Weighted cluster bounds for the extended Hubbard model on a chain with 8-rings and five sites per cell at n = 1

Spin-½ electrons move on an infinite one-dimensional lattice with sites A, B, C, D and E in each cell. Each cell's bonds, with the far end's cell offset in brackets, are of four types:
  α: A–E, B–D
  β: B–C, C–E
  γ: A–D(1)
  δ: B–E(1)
Coordination numbers are 2 for A, C and D, and 3 for B and E.

  H = Σ_bonds [−t T_ij + V q_i q_j] + Σ_sites (U/2) q_i²,

with T_ij = Σ_σ (c†_iσ c_jσ + h.c.) and q_i = n_i − 1. Here t = 1, V = −0.5 and U = 2. There is n = 1 electron per site, and e is the ground-state energy per site. How well do clusters of 2 to 7 sites bound e from below?

Bounds are rounded outwards (lower ones down, upper ones up), and levels are rounded down unless marked “about”. Unless stated otherwise, gaps and percentages come from the printed numbers.

Single bonds. Sharing each site's terms equally among its bonds writes H as a sum of two-site operators h.
  α, 2 per cell (1 = A, 2 = E): h = −T_12 − 0.5 q_1 q_2 + 0.5 q_1² + (1/3) q_2². With N = 0 to 4 electrons the lowest levels are 1/3, 5/12 − (1/12)√145 ≥ −0.5868, 2/3 − (2/3)√10 ≥ −1.4416, 5/12 − (1/12)√145 ≥ −0.5868 and 1/3.
  β, 2 per cell (1 = B, 2 = C): h = −T_12 − 0.5 q_1 q_2 + (1/3) q_1² + 0.5 q_2². The levels are 1/3, 5/12 − (1/12)√145 ≥ −0.5868, 2/3 − (2/3)√10 ≥ −1.4416, 5/12 − (1/12)√145 ≥ −0.5868 and 1/3.
  γ, 1 per cell (1 = A, 2 = D): h = −T_12 − 0.5 q_1 q_2 + 0.5(q_1² + q_2²). The levels are 0.5, −0.5, 0.75 − 0.25√73 ≥ −1.3861, −0.5 and 0.5.
  δ, 1 per cell (1 = B, 2 = E): h = −T_12 − 0.5 q_1 q_2 + (1/3)(q_1² + q_2²). The levels are 1/6, −2/3, −1.5, −2/3 and 1/6.
The minima add, so e ≥ [2 × (−1.4416) + 2 × (−1.4416) − 1.3861 − 1.5]/5 = −1.7305.

Upper bounds come from trial states. Uncorrelated sites, filled at random so as to minimize just the on-site terms, have energy 0. A Hartree–Fock state in a doubled cell (local spins up to 0.28, hardly any net spin) gives e ≤ −0.7799. Matrix-product states of bond dimension 16, 40 and 100 give e ≤ −0.8219, −0.8422 and −0.8480. A gap is the distance from a lower bound to −0.8480, relative to the energy 0.8480 gained over the uncorrelated sites.

Anderson's clusters. Averaging a ground state over the lattice's symmetries keeps its energy and gives equivalent terms equal means. The equivalent sites are A ~ D and B ~ E. So if a cluster operator h has the same total coefficient, for each type of term, as one cell of H, then 5e = ⟨h⟩, which is at least the lowest level λ of h over all sectors of particle number and Sᶻ. Particle–hole symmetry makes a chemical potential unnecessary. A cluster's means refer to the lowest state of h, or to a mixture if there are several. Several clusters (I, II, …) may share h, and then their λ add. In equal sharing, each of them counts once for every symmetric copy that it has per cell. The table gives the lower bound on e when each total is shared equally, and when the shares are optimized. Sites are named by position, so B1 is site B of cell 1.
row | sites | shape | bonds | largest sector | equal weights | optimized | gap | seconds
(a) | A0 C0 E0; B0 C0 E1; A0 E0 D1 | path; path; path | 1α 1β; 1β 1δ; 1α 1γ | 9 | −1.2078 | −1.1736 | 38% | 0.1
(b) | A0 E0 D1; B0 C0 E1; B0 C0 E0 | path; path; path | 1α 1γ; 1β 1δ; 2β | 9 | −1.2616 | −1.1990 | 41% | 0.1
(c) | B0 C0 D0 E1; A0 C0 E0 D1; A0 B0 C0 E0 | star; path; path | 1α 1β 1δ; 1α 1β 1γ; 1α 2β | 36 | −1.1825 | −1.0220 | 21% | 0.6
(d) | B0 C0 D0 E1; A0 E0 B1 D1; A0 B0 C0 E0 | star; path; path | 1α 1β 1δ; 2α 1γ; 1α 2β | 36 | −1.1555 | −1.0183 | 20% | 0.5
(e) | A0 B1 C1 D1 E2; A0 B0 C0 D0 E0 | tree; path | 1α 1β 1γ 1δ; 2α 2β | 100 | −1.0953 | −1.0044 | 18% | 0.6
(f) | A0 B1 C1 D1 E2; B0 C0 D0 E0 E1 | tree; tree | 1α 1β 1γ 1δ; 1α 2β 1δ | 100 | −1.1071 | −1.0038 | 18% | 0.6
(g) | A0 B1 C1 D1 E1 E2 | tree | 1α 2β 1γ 1δ | 400 | −1.0918 | −0.9905 | 17% | 0.4
(h) | A0 B0 C0 D0 E0 D1 E1 | tree | 2α 2β 1γ 1δ | 1225 | −1.0508 | −0.9959 | 17% | 1
(i) | A0 E0 B1 C1 D1 E1 E2 | tree | 2α 2β 1γ 1δ | 1225 | −1.0663 | −0.9568 | 13% | 2
Optimized, (c) with 4 sites beats every equal-weight row.

Number the sites as listed, from 1. Row (a) has bonds α 13, β 23 in I, β 12, δ 13 in II and α 12, γ 13 in III. Its optimized weights round to
  h on I = −1.02 T_13 − T_23 + 0.08 q_1² + 0.67 q_3² + 0.4 q_2² − 1.09 q_1 q_3 − 0.95 q_2 q_3.
  h on II = −T_12 − T_13 + 1.42 q_1² − 0.21 q_3² + 0.6 q_2² − 0.05 q_1 q_2 − 0.5 q_1 q_3.
  h on III = −0.98 T_12 − T_13 + 1.97 q_1² − 0.05 q_3² + 0.12 q_2² + 0.09 q_1 q_2 − 0.5 q_1 q_3.
With 0, 1, 2, … electrons the lowest levels are about −0.89, −1.30, −1.987, −1.985, −1.987, −1.30, −0.89 on I; 1.26, −0.70, −1.982, −1.985, −1.982, −0.70, 1.26 on II; 1.63, −0.72, −1.897, −1.897, −1.897, −0.72, 1.63 on III. The proved minima give e ≥ [−1.9870 − 1.9854 − 1.8970]/5 ≥ −1.1739. A separate certificate, not shown, has less rounded coefficients, and its own minima over all particle numbers give −1.1736.

Row (f) has bonds α 24, β 23, γ 14, δ 25 in I and α 13, β 12 24, δ 15 in II. Its optimized weights round to
  h on I = −1.64 T_24 − 1.32 T_23 − T_14 − 0.75 T_25 + 0.3 q_1² + 1.64 q_4² + 1.52 q_2² − 0.02 q_5² + 0.48 q_3² − 0.69 q_2 q_4 − 0.91 q_2 q_3 − 0.5 q_1 q_4 − 0.35 q_2 q_5.
  h on II = −0.36 T_13 − 0.58 T_12 − 0.1 T_24 − 0.25 T_15 + 0.06 q_3² + 0.45 q_1² + 0.05 q_4² + 0.52 q_2² − 0.31 q_1 q_3 − 0.27 q_1 q_2 + 0.18 q_2 q_4 − 0.15 q_1 q_5.
The levels are about 1.47, −0.82, −2.74, −3.40, −3.957, −3.960, −3.957, −3.40, −2.74, −0.82, 1.47 on I; 0.53, −0.29, −0.89, −0.99, −1.061, −1.059, −1.061, −0.99, −0.89, −0.29, 0.53 on II. The proved minima give e ≥ [−3.9601 − 1.0606]/5 ≥ −1.0042. A separate certificate with less rounded coefficients gives −1.0038.

Row (g) has bonds α 24, β 23 35, γ 14, δ 26. Its optimized weights round to
  h = −2 T_24 − 1.74 T_23 − 0.26 T_35 − T_14 − T_26 + 0.26 q_1² + 1.74 q_4² + 1.82 q_2² − 0.06 q_5² + 0.24 q_6² + q_3² − q_2 q_4 − 0.94 q_2 q_3 − 0.06 q_3 q_5 − 0.5 q_1 q_4 − 0.5 q_2 q_6.
The levels are about 2.00, −0.71, −3.16, −4.01, −4.66, −4.87, −4.952, −4.87, −4.66, −4.01, −3.16, −0.71, 2.00. The proved minimum gives e ≥ −4.9523/5 ≥ −0.9905.

Row (i) has bonds α 12 35, β 34 46, γ 15, δ 37. In its certificate, h is the sum over rows of the coefficient times the average of the operators.
operators | equal share | mean at equal shares (uncertified) | optimized coefficient, rounded
T_ij on α bonds, total −2:
  T_12 | 1/2 | 1.48 | −0.42
  T_35 | 1/2 | 0.99 | −1.58
T_ij on β bonds, total −2:
  T_34 | 1/2 | 0.79 | −1.74
  T_46 | 1/2 | 1.66 | −0.26
q_i² on A and D, total 2:
  q_1² | 1/2 | 0.34 | 0.71
  q_5² | 1/2 | 0.30 | 1.29
q_i² on B and E, total 2:
  q_2² | 1/4 | 0.29 | −0.01
  q_3² | 1/4 | 0.40 | 1.83
  q_6² | 1/4 | 0.31 | 0.04
  q_7² | 1/4 | 0.31 | 0.14
q_i q_j on α bonds, total −1:
  q_1 q_2 | 1/2 | −0.20 | −0.34
  q_3 q_5 | 1/2 | −0.09 | −0.66
q_i q_j on β bonds, total −1:
  q_3 q_4 | 1/2 | −0.05 | −1.06
  q_4 q_6 | 1/2 | −0.24 | 0.06
The terms that leave no choice add −T_15 − T_37 + q_4² − 0.5 q_1 q_5 − 0.5 q_3 q_7.
The levels are about 2.00, −0.48, −2.71, −3.67, −4.42, −4.64, −4.783, −4.784, −4.783, −4.64, −4.42, −3.67, −2.71, −0.48, 2.00. The proved minimum gives e ≥ −4.7841/5 ≥ −0.9569. A separate certificate with less rounded coefficients gives −0.9568. Equal weights let ⟨T_46⟩ exceed ⟨T_34⟩ by 0.87, and the optimum brings both to about 1.26.

Reweighting (i) gains 0.1095, or 50% of its gap at equal weights. By the unrounded bounds of separate runs, reweighting only T_ij gives 60% of that gain, only q_i q_j gives 32% and only q_i² gives 12%. Reweighting all but T_ij gives 61%, all but q_i q_j gives 99% and all but q_i² gives 63%.

The gap 0.1088 of (i) splits among the terms of H by the difference of their uncertified means:
term | coefficient per site | mean in the bound | in the best trial state | part of the gap
T_ij on α bonds | −0.4 | 0.9711 | 0.9685 | 0.001
T_ij on β bonds | −0.4 | 1.2601 | 1.0368 | 0.089
T_ij on γ bonds | −0.2 | 1.3825 | 1.2478 | 0.027
T_ij on δ bonds | −0.2 | 0.9894 | 0.8518 | 0.028
q_i² on A and D | 0.4 | 0.3286 | 0.3066 | −0.009
q_i² on B and E | 0.4 | 0.3621 | 0.3433 | −0.008
q_i² on C | 0.2 | 0.3393 | 0.2932 | −0.009
q_i q_j on α bonds | −0.2 | −0.0793 | −0.0827 | 0.001
q_i q_j on β bonds | −0.2 | −0.1310 | −0.0959 | −0.007
q_i q_j on γ bonds | −0.1 | −0.1556 | −0.1347 | −0.002
q_i q_j on δ bonds | −0.1 | −0.0838 | −0.0616 | −0.002

Result: −0.9568 ≤ e ≤ −0.8480, a gap of 13%. The lower bound comes from the separate certificate for row (i). The best mean-field energy found, −0.7799, is too high by 0.0681 to 0.1769.